Moment hierarchy for the spin-1/2 Heisenberg model on the stacked Lieb lattice, J = (1, 1, 1)

Spins 1/2 sit on the infinite stacked Lieb lattice (identical layers directly above each other). Its 3D cell has three sites (A, B1, B2), and B1(0,1,0) is B1 shifted by (0,1,0) cells. Each cell's seven bonds form three symmetry classes:
class 1, J₁ = 1: A–B1, A–B1(0,1,0), A–B2, A–B2(1,0,0) (in a layer, making sheets)
class 2, J₂ = 1: A–A(0,0,1) (between layers, making chains)
class 3, J₃ = 1: B1–B1(0,0,1), B2–B2(0,0,1) (between layers, making chains)
H = Σ J Sᵢ·Sⱼ counts each bond once, with ħ = 1. Bound the ground-state energy per site, e.

Bounds and proved ranges are rounded outwards (lower ends down, upper ends up), and a tiny safety margin can shift even round values. Gaps and percentages come from the printed numbers.

Let c₁, c₂, c₃ be the means of ⟨S·S⟩ over each class. Then e = (4/3)c₁ + (1/3)c₂ + (2/3)c₃. Squares give a first bound. Their four-spin terms cancel by S×S = iS, and an unbonded pair is given its extreme S·S.
Let S be A's spin, and L₁ the sum over B1, B1(0,1,0), B2, B2(1,0,0) and L₂ the sum over A(0,0,1), A(0,0,−1). For U = −3.81 S − 0.5 L₁ − 0.43 L₂ + iS×(L₁ + 0.85 L₂) and V = 1.9 + S·(L₁ + 0.85 L₂),
  0 ≤ U†·U + V² = 14.497075 + 13.23 S·L₁ + 11.5301 S·L₂ + L₁² + 1.705 L₁·L₂ + 0.726775 L₂².
On average S·L₁ = 4c₁, S·L₂ = 2c₂, L₁² ≤ 6, L₁·L₂ ≤ 2 and L₂² ≤ 2, so 52.92 c₁ + 23.0602 c₂ ≥ −25.360625.
Let S be B1's spin, and L₁ the sum over A, A(0,−1,0) and L₃ the sum over B1(0,0,1), B1(0,0,−1). For U = −2.74 S − 0.41 L₁ − 0.5 L₃ + iS×(0.82 L₁ + L₃) and V = 1.37 + S·(0.82 L₁ + L₃),
  0 ≤ U†·U + V² = 7.5076 + 7.6424 S·L₁ + 8.96 S·L₃ + 0.6724 L₁² + 1.64 L₁·L₃ + L₃².
On average S·L₁ = 2c₁, S·L₃ = 2c₃, L₁² ≤ 2, L₁·L₃ ≤ 1 and L₃² ≤ 2, so 15.2848 c₁ + 17.92 c₃ ≥ −12.4924.
Multiplying by 0.01445 and 0.0372 and adding gives e ≥ −0.83118 + R, with the remainder R = 0.00005 c₁ + 0.00012 c₂ + 0.00005 c₃ (rounded away from zero). Since c₁ ≥ −3/4, c₂ ≥ −3/4 and c₃ ≥ −3/4, R ≥ −0.00017. So e ≥ −0.8314.

Any state bounds e from above. These repeat a unit along the given cell vectors, perhaps with commuting or disjoint gates on top, so that interval arithmetic can evaluate them on the infinite lattice.
optimized unit | repeated by | e ≤
six unentangled spins | (1,0,0) (0,1,0) (0,0,2) | −0.5833
six spins with 14 commuting gates exp(−iθSᶻSᶻ), one a bond, in local axes | (1,0,0) (0,1,0) (0,0,2) | −0.7183
one 12-site cluster | (1,0,0) (0,1,2) (0,1,−2) | −0.6779
one 16-site and one 8-site cluster joined by six 4-site gates | (1,1,0) (1,−1,2) (1,−1,−2) | −0.7223

The matrix ⟨P†Q⟩ over any list of operators is positive semidefinite in every state. A ground state averaged over symmetries keeps its energy, so entries can be equated under translations and 16 point operations, and many vanish or coincide by spin symmetries and time reversal. Optimizing over the remaining entries, or moments, is a semidefinite program, whose dual certificate is verified in interval arithmetic. Lists are centred on A and B1, with 1 included, and reach is the sum of an operator's sites' distances from the centre, in bonds. For example, with A, B1, A(0,0,1) as sites 0 to 2, the matrix's real part, summed over components, includes
P \ Q | S₀ | S₁ | S₂ | iS₀×S₁ | iS₀×S₂
S₀ | 3/4 | c₁ | c₂ | −c₁ | −c₂
S₁ | c₁ | 3/4 | ⟨S₁·S₂⟩ | c₁ | 0
S₂ | c₂ | ⟨S₁·S₂⟩ | 3/4 | 0 | c₂
iS₀×S₁ | −c₁ | c₁ | 0 | 3/8 − (1/2)c₁ | (1/2)⟨S₁·S₂⟩
iS₀×S₂ | −c₂ | 0 | c₂ | (1/2)⟨S₁·S₂⟩ | 3/8 − (1/2)c₂

rung | operators added (how many at each centre) | moments | e ≥ | relative gap to −0.7223 | uncertified c₁, c₂, c₃ | seconds
1 | Sᵢ to reach 1 (7+5) | 9 | −1.7501 | 142% | −0.750, −0.750, −0.750 | <0.1
2 | Sᵢ to reach 3 (51+41) | 73 | −1.7501 | 142% | −0.750, −0.750, −0.750 | <0.1
3 | Sᵢ·Sⱼ on bonds to reach 3 (28+20) | 118 | −1.1416 | 58% | −0.485, −0.456, −0.513 | <0.1
4 | Sᵢ×Sⱼ on bonds to reach 5 (74+60) | 429 | −0.7841 | 8.6% | −0.326, −0.304, −0.373 | 0.4
5 | rank-2 SᵢSⱼ on bonds to reach 3 (28+20) | 429 | −0.7841 | 8.6% | −0.326, −0.304, −0.373 | 0.4
6 | products of spins two steps apart to reach 2 (87+54) | 941 | −0.7683 | 6.4% | −0.317, −0.295, −0.372 | 1
7 | three-spin products to reach 3 (148+88) | 1253 | −0.7634 | 5.7% | −0.315, −0.296, −0.368 | 3
8 | Sᵢ to reach 5 (179+159); Sᵢ·Sⱼ on bonds to reach 7 (168+136); Sᵢ×Sⱼ on bonds to reach 7 (168+136); rank-2 SᵢSⱼ on bonds to reach 7 (168+136); three-spin products to reach 4 (180+104) | 4440 | −0.7571 | 4.8% | −0.312, −0.294, −0.365 | 65
Rank 2 is the symmetric traceless part of the tensor product, and pairs two steps apart get all three products. Three-spin products live on connected triples, as Sᵢ(Sⱼ·Sₖ) and Sᵢ·(Sⱼ×Sₖ). The levels of a two-arm star require 2c₃ ≥ −1, but rungs 1, 2 and 3 have −1.500, −1.500 and −1.026. Rung 4 has −0.746.

Starting from rung 7's −0.7634, each group of operators is either dropped or extended by one shell, and the extensions' gains were used to choose rung 8:
operators | e ≥ if dropped | next reach (how many) | moments | e ≥ if extended
Sᵢ | −0.7755 | 4 (101+87) | 1790 | −0.7608
Sᵢ·Sⱼ on bonds | −0.7634 | 5 (74+60) | 1494 | −0.7634
Sᵢ×Sⱼ on bonds | −0.7765 | 7 (168+136) | 2074 | −0.7590
rank-2 SᵢSⱼ on bonds | −0.7634 | 5 (74+60) | 1494 | −0.7634
products of spins two steps apart | −0.7667 | 4 (321+252) | 2790 | −0.7608
three-spin products | −0.7683 | 4 (180+104) | 1616 | −0.7629
Dropping Sᵢ×Sⱼ on bonds costs most, 0.0131 or 32% of that rung's gap. Of the extensions that were run, that of Sᵢ×Sⱼ on bonds gains most, 0.0044 or 11% of that rung's gap. Adding Sᵢ·Sⱼ on bonds gained 0.6085 at first, but none of that is lost by dropping them now.

Rung 8 raises the −0.8314 worked out above to −0.7571, with a separate certificate that isn't printed. So −0.7571 ≤ e ≤ −0.7223, which is 0.1390 to 0.1738 below the unentangled state's −0.5833. Quantum Monte Carlo on 1080 sites at temperature 1/40 gives an uncertified −0.7377 ± 0.0001, 56% of the way from the lower bound to the upper. Minimizing and maximizing a mean under rung 7 and e ≤ −0.7223 bounds it too.
symmetry-averaged mean | rung 8, uncertified | best trial state | proved range
c₁ | −0.312 | −0.301 | −0.359 to −0.229
c₂ | −0.294 | −0.280 | −0.405 to −0.132
c₃ | −0.365 | −0.342 | −0.429 to −0.264
S·S on A–B1(0,0,1) (2 steps) | 0.207 | not run | 0.138 to 0.244
S·S on A–A(1,0,0) (2 steps) | 0.186 | not run | ≥ 0.022
S·S on A–B1(1,0,0) (3 steps) | −0.176 | not run | −0.291 to 0.086
S·S on A–A(1,0,1) (3 steps) | −0.182 | not run | not run
S·S on A–B1(1,0,1) (4 steps) | 0.174 | not run | not run

At other values of J₃, rung 7 and a state with commuting gates, its repeating unit and angles chosen afresh for each row, give these bounds, beside the rung's uncertified means:
J₃ | e ≥ | e ≤ | relative gap | c₁ | c₂ | c₃ | S·S on A–B1(0,0,1)
0.25 | −0.5932 | −0.5662 | 4.8% | −0.34 | −0.26 | −0.30 | 0.21
0.5 | −0.6462 | −0.6125 | 5.5% | −0.33 | −0.27 | −0.33 | 0.21
0.75 | −0.7033 | −0.6636 | 6.0% | −0.32 | −0.28 | −0.35 | 0.21
1.25 | −0.8258 | −0.7755 | 6.5% | −0.30 | −0.31 | −0.38 | 0.21
1.5 | −0.8899 | −0.8346 | 6.6% | −0.30 | −0.32 | −0.39 | 0.21
2 | −1.0221 | −0.9566 | 6.8% | −0.28 | −0.34 | −0.40 | 0.20